The saturation field of the extended Hubbard model on a chain with triangles, four-rings and four sites per cell

Spin-½ electrons move on an infinite one-dimensional lattice with sites A, B, C and D in each cell. Each cell's bonds, with the far end's cell offset in brackets, are of three types:
  α: A–B, A–C, B–D, C–D
  β: B–C
  γ: B–C(1), C–B(1)
Coordination numbers are 2 for A and D, and 5 for B and C.

  H = Σ_bonds [−t T_ij + V q_i q_j] + Σ_sites (U/2) q_i²,

with T_ij = Σ_σ (c†_iσ c_jσ + h.c.) and q_i = n_i − 1. Here t = 1, V = 1 and U = 3. There is n = 1 electron per site. A field adds −ω times the total Sᶻ. What is the least ω = ω_c at which the state with all spins up is a ground state?

Bounds are rounded outwards (lower ones down, upper ones up), and Lanczos's values of Δ up. Percentages come from the printed bounds.

A lower bound on ω_c. The polarized state cannot hop, and is an eigenstate of H with energy 0 per site. If one flipped spin changes H by Δ, a dilute gas of them wins for ω < −Δ. Apply S⁻_B − S⁻_C, summed over the cells R with phase exp(ikR) at k = 0. Lanczos's recursion from this state has the diagonal elements 0, 2, 192/67, ≈2.9560, ≈3.1562 and squared couplings 16, 16.75, ≈13.560, ≈10.163. Numbers marked ≈ are rounded from exact fractions, which the later steps use. Two vectors give Δ = 1 − √(1 + 16) ≤ −3.1231, and further ones −4.1911, −4.5306 and −4.6161.
A larger basis has every configuration, up to translation, that H reaches in a few steps from a flip within one site. With 140 of them, the lowest Δ is about −4.660 at k = 0, −4.554 at π/6, −4.247 at π/3, −3.784 at π/2, −3.867 at 2π/3, −4.091 at 5π/6 and −4.171 at π. At k = 0 the proved bounds are:
steps | configurations | ω_c is at least
1 | 18 | 3.3074
2 | 44 | 4.3787
3 | 76 | 4.5929
4 | 108 | 4.6457
6 | 172 | 4.6646
9 | 268 | 4.6664
Going on to 364 configurations adds nothing at this precision.
The flip can also fall apart. A hole at k = 0 changes H by at most −1.5000, and a distant down electron at k = 0 by at most −2.5000, so ω_c ≥ 4, which is no better.

An upper bound. Spread the terms of one cell of H − ωSᶻ − μ Σ q_i over equivalent places in a cluster operator h, or in several (I, II, …). The whole is then a positive sum of symmetric copies of these, so if all spins up is lowest in each, it is an exact ground state. The table has the least ω for which this was proved, with each type of term's total shared equally and with the shares optimized. In equal sharing, each of several clusters counts once for every symmetric copy that it has per cell. The equivalent sites are A ~ D and B ~ C. Sites are named by position, so B1 is site B of cell 1.
row | sites | bonds | equal weights | optimized | excess over 4.6664 | seconds
(a) | B0 C0; A0 B0; B0 C1 | 1β; 1α; 1γ | 11.050 | 7.992 | 71% | 0.1
(b) | A0 B0 C0; B0 C0 B1 | 2α 1β; 1β 1γ | 8.779 | 6.076 | 30% | 0.2
(c) | A0 B0 C0; A0 B0 C1 | 2α 1β; 1α 1γ | 12.332 | 6.702 | 44% | 0.2
(d) | A0 B0 C0 B1 | 2α 1β 1γ | 7.193 | 5.929 | 27% | 0.2
(e) | A0 B0 C0 D0 B1 | 4α 1β 1γ | 7.136 | 5.887 | 26% | 0.3
(f) | A0 B0 C0 D0 B1 C1 | 4α 2β 2γ | 5.740 | 5.582 | 20% | 0.7
(g) | B0 A1 B1 C1 D1 B2 | 4α 1β 2γ | 7.210 | 5.436 | 16% | 0.9
(h) | A0 B0 C0 D0 A1 B1 C1 | 6α 2β 2γ | 5.582 | 5.564 | 19% | 2
(i) | B0 C0 A1 B1 C1 D1 B2 | 4α 2β 3γ | 6.490 | 5.256 | 13% | 3

Row (a), with sites numbered from 1 as listed, has bonds β 12 in I, α 12 in II and γ 12 in III. At ω = 8 and μ = 0, take
  h on I = −T_12 + 1.342(q_1² + q_2²)/2 + q_1 q_2 − 3.676(Sᶻ_1 + Sᶻ_2)/2.
  h on II = −4 T_12 + 3 q_1² − 1.027 q_2² + 4 q_1 q_2 − 16 Sᶻ_1 − 4.972 Sᶻ_2.
  h on III = −2 T_12 + 2.685(q_1² + q_2²)/2 + 2 q_1 q_2 − 7.352(Sᶻ_1 + Sᶻ_2)/2.
All spins up has −1.838, −10.486 and −3.676. With Sᶻ lower by ½, 1, 3/2, … the lowest levels exceed that by about 0.59, 0.002, 2.43, 3.68 on I; 0.004, 0.009, 12.65, 20.97 on II; 1.18, 0.004, 4.86, 7.35 on III. So ω_c ≤ 8. The table's 7.992 has a separate certificate, not shown, with less rounded coefficients.

Row (b) has bonds α 12 13, β 23 in I and β 12, γ 23 in II. At ω = 6.08 and μ = −0.641, take
  h on I = −4(T_12 + T_13)/2 − 0.749 T_23 + 3 q_1² + 4(q_1 q_2 + q_1 q_3)/2 − 0.306 q_2 q_3 + 1.282 q_1 + 0.737(q_2 + q_3)/2 − 12.16 Sᶻ_1 − 4.613(Sᶻ_2 + Sᶻ_3)/2.
  h on II = −0.251 T_12 − 2 T_23 − 0.069 q_1² + 2.417 q_2² + 0.652 q_3² + 1.306 q_1 q_2 + 2 q_2 q_3 + 0.03 q_1 + 0.327 q_2 + 0.188 q_3 − 0.257 Sᶻ_1 − 3.767 Sᶻ_2 − 3.523 Sᶻ_3.
All spins up has −8.3865 and −3.7735. The levels exceed that by about 0.0007, 0.0009, 0.002, 2.22, 10.86, 16.77 on I; 0.0005, 0.002, 0.003, 0.38, 4.86, 7.55 on II. So ω_c ≤ 6.08. The table's 6.076 has a separate certificate.

Row (f) has bonds α 12 13 24 34, β 23 56, γ 26 35. At ω = 5.59 and μ = −1.095, take
  h = −4(T_12 + T_13 + T_24 + T_34)/4 − 0.787 T_23 − 0.213 T_56 − 2(T_26 + T_35)/2 + 3(q_1² + q_4²)/2 + 2.206(q_2² + q_3²)/2 + 0.794(q_5² + q_6²)/2 + 4(q_1 q_2 + q_1 q_3 + q_2 q_4 + q_3 q_4)/4 + 0.605 q_2 q_3 + 0.395 q_5 q_6 + 2(q_2 q_6 + q_3 q_5)/2 + 2.19(q_1 + q_4)/2 + 1.448(q_2 + q_3)/2 + 0.742(q_5 + q_6)/2 − 11.18(Sᶻ_1 + Sᶻ_4)/2 − 7.124(Sᶻ_2 + Sᶻ_3)/2 − 4.056(Sᶻ_5 + Sᶻ_6)/2.
All spins up has −11.18. The levels exceed that by about 0.06, 0.004, 0.007, 0.76, 2.35, 3.97, 5.63, 8.69, 11.33, 14.49, 18.57, 22.36. So ω_c ≤ 5.59. The table's 5.582 has a separate certificate.

Row (g) has bonds α 23 24 35 45, β 34, γ 14 46. At ω = 5.44 and μ = −0.996, take
  h = −1.994(T_23 + T_35)/2 − 2.006(T_24 + T_45)/2 − T_34 − 2(T_14 + T_46)/2 + 3(q_2² + q_5²)/2 + 0.416(q_1² + q_6²)/2 + 0.333 q_3² + 2.251 q_4² + 0.471(q_2 q_3 + q_3 q_5)/2 + 3.529(q_2 q_4 + q_4 q_5)/2 + q_3 q_4 + 2(q_1 q_4 + q_4 q_6)/2 + 1.992(q_2 + q_5)/2 + 0.566(q_1 + q_6)/2 + 0.683 q_3 + 0.743 q_4 − 10.88(Sᶻ_2 + Sᶻ_5)/2 − 3.13(Sᶻ_1 + Sᶻ_6)/2 − 2.308 Sᶻ_3 − 5.442 Sᶻ_4.
All spins up has −10.88. The levels exceed that by about 0.0009, 0.002, 0.003, 0.49, 1.55, 2.55, 4.71, 7.66, 10.16, 13.34, 18.14, 21.76. So ω_c ≤ 5.44. The table's 5.436 has a separate certificate.

Row (i) is best, and equal weights reach only 5.582. Result: 4.6664 ≤ ω_c ≤ 5.256. So no larger complex can lie more than 0.5896 per flip below the best of the trial states. The upper bound comes from row (i), by a separate certificate that is not shown.